Error bounds on the quadrupole moment Θ_zz of the cyano radical

The cyano radical, CN, has a bond of 1.16 Å, with z pointing from C to N. Ĥ is the Coulomb Hamiltonian of 9 electrons (4 more are frozen) in 8 orbitals: 3σ² 4σ² 1π⁴ 5σ¹ of Hartree–Fock (ROHF) in cc-pVTZ, and the 3 virtual combinations closest to the STO-3G space. Its rounded integrals define a finite-basis problem, not the continuum one. Energies are in mEh, with totals counted from E(ROHF) = −92.219 Eh. The spin-averaged Fock levels are 3σ −1252 (58% on N), 4σ −625 (89% on N), 1π −515 (54% on N), 5σ −340 (93% on C), 2π 275 (54% on C) and 6σ 1069 (54% on C). Percentages are uncertified weights of orbitals on atoms and, below, of vectors in excitations i → a of the ROHF determinant (only the largest are listed).

ψ is the lowest of 616 ²A₁ states (in C₂v), and A is the quadrupole moment Θ_zz, ½Σq(3z² − r²) over all charges q, about the centre of nuclear charge (in ea₀²). Operators are projected on these states. Atomic orbitals are the valence STO-3G functions, projected on the active orbitals and Löwdin-orthogonalized. Enclose ⟨A⟩ in ψ from the means E, a and standard deviations σ, Δ of Ĥ, A in trial states φ: Ritz vectors in the Hartree–Fock determinant's Krylov spaces. A sharp floor under the second level may be used. Bounds are rounded outwards. Widths are taken from the printed bounds; other table entries, intermediate steps and diagnostics use unrounded values.

As an exception, ratios quoted in the text come from the printed numbers. Bounds on sin θ are rounded up, and the worst-case cos θ down.

The one-electron matrix of A has the rounded eigenvalues −4.47, −3.1, −1.22 (×2), −0.28, −0.12 (×2), 0.1, and the nuclei and frozen electrons add 10.69. Filling the unrounded ones from either end with 5 up spins and 4 down spins gives A₋ = −9.7 ≤ A ≤ A₊ = 8.7. Shell by shell, ROHF gives 10.692 (nuclei and frozen electrons) − 2×0.110 (3σ) − 2×2.677 (4σ) − 4×0.125 (1π) − 3.931 (5σ) ≈ 0.69. The determinant's Δ² = 2×1.07² (4σ → 6σ) + 1.07² (5σ → 6σ) + 0.536² (3σ → 5σ) + … ≈ 1.95², and its σ² = 504² is 40% 1π² → 2π², 22% 3σ 1π → 2π 6σ and 8.3% 4σ 1π → 2π 6σ. The second ²A₁ level (77% 4σ → 5σ), rounded down, is β = −1. A verified Cholesky factorization of Ĥ − β plus a rank-one term proves that only ψ lies below it (this step needs the whole matrix, and is not timed below).

Write ψ = φ cos θ + χ sin θ, with χ ⊥ φ. Any admixture of levels above β adds to the spread of φ's energy, so (Temple, Eckart) tan θ ≤ σ/(β − E), which for Krylov 4 is 91.40/(−1 + 134.4): at worst, sin θ = 0.566 and cos θ = 0.8244. If B ⪰ 0 has mean b in φ, Cauchy–Schwarz gives ⟨B⟩ ≥ ⟨ψ|B|φ⟩²/b ≥ (b cos θ − Δ sin θ)²/b for a positive bracket (Weinhold). Here a = 0.57 and Δ = 2.019. For B = A + 9.7 the bracket is 10.27×0.8244 − 2.019×0.566 = 7.32, so ⟨A⟩ ≥ −9.7 + 7.32²/10.27 ≈ −4.5. For B = 8.7 − A the bracket is 8.13×0.8244 − 2.019×0.566 = 5.56, so ⟨A⟩ ≤ 8.7 − 5.56²/8.13 ≈ 4.9.

The same steps for each trial state, with the milliseconds taken to find it, give:
φ | dimension | ms | E | σ | a | Δ | sin θ ≤ | lower | upper
ROHF | 1 | <0.1 | 0.0 | 504 | 0.687 | 1.95 | no bound, as E > β | – | –
Krylov 2 | 2 | 1 | −108.2 | 231 | 0.62 | 1.95 | 0.907 | −9.1 | 8.4
Krylov 4 | 4 | 2 | −134.4 | 91.4 | 0.57 | 2.02 | 0.566 | −4.5 | 4.9
Krylov 6 | 6 | 2 | −139.0 | 51.8 | 0.56 | 2.05 | 0.352 | −2.1 | 2.9
Krylov 8 | 8 | 3 | −140.9 | 27.1 | 0.54 | 2.07 | 0.191 | −0.6 | 1.6
Krylov 12 | 12 | 4 | −141.6 | 12.1 | 0.54 | 2.10 | 0.0858 | 0.11 | 0.96
Krylov 16 | 16 | 5 | −141.8 | 3.85 | 0.53 | 2.12 | 0.0274 | 0.41 | 0.66
Krylov 24 | 24 | 7 | −141.8 | 0.0450 | 0.5336 | 2.12 | 0.000320 | 0.5322 | 0.5351

The ROHF value, 0.68698, is first excluded by Krylov 16, and Krylov 24 proves that correlation in this space lowers ⟨A⟩ by 0.1518 to 0.1548 ea₀². ⟨A⟩ is positive, as Krylov 12 is the first to prove. The width at Krylov 24 is 1.9% of 0.153, the distance from ROHF's 0.687 to the uncertified true 0.534.

Diagonalization (uncertified) gives E₀ = −141.79 and ⟨A⟩ = 0.53366, and locates the slack. For some of the trial states, the table compares the bound on sin θ that an exact E₀ would allow with the true value, and then shows what the error χ is made of and how much it changes ⟨A⟩:
φ | E − E₀ | Eckart's √((E − E₀)/(β − E₀)) | true sin θ | χ | unsigned cosine of χ and (A − a)φ | linear term, sin 2θ ⟨χ, Aφ⟩ | ⟨A⟩ − a
Krylov 4 | 7.4 | 0.23 | 0.15 | 75% singles | 0.025 | −0.015 | −0.039
Krylov 6 | 2.7 | 0.14 | 0.10 | 82% singles | 0.029 | −0.012 | −0.023
Krylov 8 | 0.86 | 0.079 | 0.067 | 82% singles | 0.013 | −0.0036 | −0.0080
Krylov 12 | 0.18 | 0.036 | 0.029 | 86% singles | 0.065 | −0.0078 | −0.0086
Krylov 16 | 0.0096 | 0.0083 | 0.0040 | 44% singles | 0.024 | 0.00040 | 0.00038

At Krylov 6, the bound on sin θ is 3.5 times the truth: it allows for an error only 141 above E₀, while the root-mean-square excitation is 504.

With Krylov 24's sin θ ≤ 0.000320, other observables are bounded too:
observable | range | ROHF | a | Δ | lower | upper
dipole moment μ_z, Σqz over all charges q, about the centre of nuclear charge (in D) | [−19.3, 25.9] | −2.2685 | −1.6663 | 4.77 | −1.6694 | −1.6632
C–N spin correlation, the scalar product of the valence spins on the two atoms | [−4.5, 0] | −1.0984 | −1.5292 | 1.32 | −1.5301 | −1.5283

Varying C–N, with new orbitals, Krylov 24 gives:
C–N | β − E | σ | sin θ ≤ | range | a | Δ | lower | upper
1.00 Å | 132 | 0.0232 | 0.000177 | [−9.1, 7.3] | −0.0098 | 1.76 | −0.0105 | −0.0092
1.16 Å | 141 | 0.0450 | 0.000320 | [−9.7, 8.7] | 0.5336 | 2.12 | 0.5322 | 0.5351
1.40 Å | 137 | 0.108 | 0.000788 | [−10.4, 10.8] | 1.3526 | 2.78 | 1.3482 | 1.3571
1.60 Å | 113 | 0.351 | 0.00311 | [−11.3, 12.5] | 1.987 | 3.41 | 1.965 | 2.009
1.90 Å | 74 | 0.472 | 0.00642 | [−13.3, 14.9] | 2.50 | 4.39 | 2.44 | 2.56

So ⟨A⟩ rises at each step from 1.00 Å to 1.90 Å, and it has opposite signs at 1.00 Å and 1.16 Å.